Closed-walk bounds for the Kitaev model on a modulated hyperoctagon lattice, K = (2, 3)

Spins 1/2, with their three Pauli matrices Γ, sit on an infinite hyperoctagon lattice with a periodic pattern of couplings. Its 3D cell has four sites (A, B1 to B3), and B2(0,0,1) is B2 shifted by (0,0,1) cells. Each cell's six bonds form two symmetry classes:
class 1, K₁ = 2: A–B1, A–B2, A–B3 (making three-arm stars)
class 2, K₂ = 3: B1–B2(0,0,1), B1–B3(0,−1,0), B2–B3(−1,−1,−1) (making chains)
A site uses a different Γ for each of its bonds in H = Σ K ΓᵢΓⱼ. Bound the ground-state energy per site, e, without assuming a flux sector.

Bounds are rounded outwards (lower ones down, upper ones up). Gaps come from the printed bounds.

Kitaev's mapping turns H into free Majorana fermions with conserved bond signs uᵢⱼ = −uⱼᵢ = ±1. For the best signs, e = −⟨|ε|⟩/2, averaged over the eigenvalues ε of Mᵢⱼ = iKuᵢⱼ. Row sums show |ε| ≤ 8. The moments μₙ = ⟨εⁿ⟩ count closed walks, and odd loops cancel against their reverses. Let w₁, w₂, w₃, w₄ be the mean product of iu around these loops, from −1 (π flux) to 1:
w₁: A–B1–B3(0,−1,0)–B2(1,0,1)–B1(1,0,0)–A(1,0,0)–B2(1,0,0)–B3(0,−1,−1)–B1(0,0,−1)–B2, three decagons a cell
w₂: A–B1–B2(0,0,1)–A(0,0,1)–B3(0,0,1)–B1(0,1,1)–A(0,1,1)–B2(0,1,1)–B1(0,1,0)–B3, three decagons a cell
w₃: A–B1–B3(0,−1,0)–B2(1,0,1)–A(1,0,1)–B3(1,0,1)–B1(1,1,1)–B2(1,1,2)–B3(0,0,1)–B1(0,1,1)–A(0,1,1)–B2(0,1,1)–B1(0,1,0)–B3, three 14-site loops a cell
w₄: A–B2–B1(0,0,−1)–B3(0,−1,−1)–B2(1,0,0)–A(1,0,0)–B1(1,0,0)–B2(1,0,1)–A(1,0,1)–B3(1,0,1)–B1(1,1,1)–A(1,1,1)–B2(1,1,1)–B3, three 14-site loops a cell
With ΣK² = 12 at A and 22 at B1,
  μ₂ = 39/2
  μ₄ = 1305/2
  μ₆ = 25083
  μ₈ = 2057481/2
  μ₁₀ = 43861257 + 174960w₁ + 77760w₂
  μ₁₂ = 1920183813 + 27293760w₁ + 12130560w₂
  μ₁₄ = 85715276166 + 2693159280w₁ + 1208390400w₂ + 8817984w₃ + 3919104w₄

Cauchy–Schwarz gives e ≥ −√μ₂/2 ≥ −2.2080. An even polynomial that touches t = |ε| from above at 5/2 and 13/2 uses more:
  1643525 + 386364t² − 7248t⁴ + 64t⁶ − 1516320t = (2t − 5)²(2t − 13)²(389 + 72t + 4t²) ≥ 0.
Averaging gives 1516320⟨|ε|⟩ ≤ 6053615 for any flux. So e ≥ −1210723/606528 > −1.9962.

For a trial sector, take u = 1 along each bond as listed. Then w₁ = 1, w₂ = 1, w₃ = 1 and w₄ = 1, and this sector has μ₄ = 1305/2 and μ₆ = 25083. Hölder's inequality gives e ≤ −√(μ₂³/μ₄)/2 ≤ −1.6855, and polynomials under |ε| of degree 8, 12, 16, 20 and 32 give −1.8265, −1.8892, −1.9106, −1.9199 and −1.9310. An uncertified band sum is −1.9382.

Any even polynomial above |ε| on [0, 8] bounds e from below once every loop is given its worst flux. A linear program picks one of each degree, and Sturm's theorem checks it. The last two columns describe the uncertified optimum, and like the gap they use the loop relations.
degree | loop types | e ≥ | with loop relations | relative gap to −1.9310 | touches at t | w₁, w₂, w₃, w₄
2 | 0 | −2.2080 | −2.2080 | 14% | 4.4 | –
4 | 0 | −2.0915 | −2.0915 | 8.3% | 3.7, 8.0 | –
6 | 0 | −1.9946 | −1.9946 | 3.3% | 2.4, 6.3 | –
8 | 0 | −1.9780 | −1.9780 | 2.4% | 2.2, 6.0, 8.0 | –
10 | 2 | −1.9635 | −1.9635 | 1.7% | 1.9, 5.2, 6.8 | 1, 1
12 | 2 | −1.9594 | −1.9594 | 1.5% | 1.8, 4.8, 6.6, 8.0 | 1, 1
14 | 4 | −1.9538 | −1.9538 | 1.2% | 1.6, 3.9, 6.0, 7.1 | 1, 1, 1, 1
16 | 13 | −1.9533 | −1.9515 | 1.1% | 1.5, 3.6, 5.7, 6.9, 8.0 | 1, 1, 1, 1
18 | 34 | −1.9528 | −1.9480 | 0.88% | 1.3, 3.0, 5.3, 6.4, 7.3 | 1, 1, 1, 1
20 | 67 | −1.9528 | −1.9468 | 0.82% | 1.2, 2.8, 5.1, 6.3, 7.2, 8.0 | 1, 1, 1, 1
The 2511 loop relations at degree 20 are among the linear inequalities that follow when two loops' signs fix that of a third.

The best lower bound is the table's entry for degree 20 with loop relations, from a separate polynomial that isn't printed. So −1.9468 ≤ e ≤ −1.9310. The 0.0158 between the bounds is too wide for this energy argument to fix the sign of w₁, w₂ or w₃. Only w₁, w₂ and w₃ were tested in this way.